Quantum free energy of a quartic–sextic well at T = 1

With ħ and Boltzmann's constant 1, H = p²/2 + V on the whole line, and V = (1/4)x⁶ + (1/2)x⁴ − x². Bound F = −T ln Z, where Z = tr e^(−H/T).

Bounds are rounded outwards (lower ones down, upper ones up), and the gaps between them come from the printed numbers, unless stated otherwise.

Take a Gaussian state centred at 0 with variances 3/8 in x and 4/3 in p. By Wick, ⟨x⁶⟩ = 405/512, ⟨x⁴⟩ = 27/64 and ⟨x²⟩ = 3/8, so ⟨H⟩ = 2/3 + 405/2048 + 27/128 − 3/8 = 4303/6144. The variances' product is (n + ½)² = 1/2, and that Bose occupation n gives the entropy S = (n + 1)ln(n + 1) − n ln n ≈ 0.5533. Any state has ⟨H⟩ − TS ≥ F (Gibbs–Bogoliubov), so F ≤ 0.1471.

Oscillator states |n⟩ of frequency 7/4 have ⟨H⟩ ≈ 0.116618n³ + 0.419825n² + 0.781706n + 0.361698, whose lowest values are 0.362, 1.680, 4.537, 9.634, 17.669. By Peierls's inequality their Boltzmann factors sum to at most Z, so all those with n ≤ 39 together give F ≤ 0.1125.

From below, V = (203/400)x² − 1539/2000 + P with P = ((1/4)x² + 19/20)(x² − 9/10)² ≥ 0. Dropping P lowers every level, and leaves a harmonic well with floor −1539/2000 and ω² = 203/200. The floor plus T ln(2 sinh(ω/2T)), about −0.76950 + 0.04938, gives F ≥ −0.7202.

Golden–Thompson, tr e^(A+B) ≤ tr e^A e^B, puts F above its classical value: Z ≤ √(T/2π) ∫e^(−V/T). The first factor is 0.39894, and interval arithmetic puts the integral at most 3.0527, so F ≥ −0.1971. Keeping ω²x²/2 with the kinetic energy, for ω = 3/2, Mehler's kernel gives Z ≤ √(ω/(2π sinh(ω/T))) ∫exp((κx² − V)/T) with κ = ω²/2 − Tω tanh(ω/2T) ≈ 0.1723. The first factor is 0.33484, and with κ unrounded the integral is at most 3.3735, so F ≥ −0.1219.

Jensen's inequality for paths about their centroid (Feynman–Hibbs) smears V with variance 1/(12T) = 1/12 into (1/4)x⁶ + (13/16)x⁴ − (43/64)x² − 163/2304. The same formula then bounds Z from below, with an integral of at least 2.4531, so F ≤ 0.0216. Binding paths to their centroid with frequency ω = 7/3 (Feynman–Kleinert) cuts the variance to v = (T/ω²)(u coth u − 1) ≈ 0.076635, where u = ω/2T, and adds T ln(sinh u/u) − ω²v/2 ≈ 0.00875. The potential is then about 0.25x⁶ + 0.7874x⁴ − 0.7040x² − 0.05739. Unrounded, it gives an integral of at least 2.4736, so F ≤ 0.0133.

Another split, picked for its gap in a larger basis, is V = (65/12)x² − 245/27 + P with P = ((1/4)x² + 5/3)(x² − 7/3)². Now keep P, and let Π project on the harmonic well's lowest states. The levels of ΠHΠ bound F from above. Replacing P by the smaller PΠ(ΠPΠ)⁻¹ΠP (Bazley–Fox) bounds it from below, and changes only finitely many harmonic levels, so the rest sum exactly. Gaps are relative to the estimated mean energy above V's minimum, Δ ≈ 1.02.
states | F ≥ | F ≤ | gap/Δ | time
2 | −1.549 | 0.528 | 204% | <0.01 s
4 | −0.035 | 0.055 | 8.8% | <0.01 s
6 | −0.0048 | 0.0026 | 0.73% | <0.01 s
8 | −0.0031 | −0.0007 | 0.24% | <0.01 s
12 | −0.002636 | −0.002566 | 0.0069% | <0.01 s
16 | −0.0026264 | −0.0026239 | 0.00025% | <0.01 s
24 | −0.0026259 | −0.0026257 | 2.0×10⁻⁵% | <0.01 s
With 8 states the first levels lie in [0.281, 0.283], [1.512, 1.514], [3.65, 3.70], [6.28, 6.33], [9.22, 9.56]. With the first split, 12 states would leave an unrounded gap of 2.5% of Δ. That split's harmonic bound beats the first row's lower bound.

These are the bounds on F over a range of temperatures, with each simple method's parameters chosen anew.
T | harmonic: F ≥ | classical: F ≥ | Mehler: F ≥ | 24 states | Gaussian: F ≤ | Peierls: F ≤ | Hibbs: F ≤ | Kleinert: F ≤
4 | −5.177 | −3.598 | −3.547 | [−3.484, −3.483] | −2.968 | −3.207 | −3.481 | −3.482
2 | −1.931 | −1.030 | −0.968 | [−0.881, −0.880] | −0.600 | −0.704 | −0.872 | −0.874
1 | −0.721 | −0.198 | −0.122 | [−0.003, −0.002] | 0.148 | 0.113 | 0.022 | 0.014
1/2 | −0.319 | −0.006 | 0.079 | [0.240, 0.241] | 0.326 | 0.323 | 0.305 | 0.278
1/4 | −0.215 | −0.027 | 0.065 | [0.279, 0.280] | 0.348 | 0.347 | 0.465 | 0.337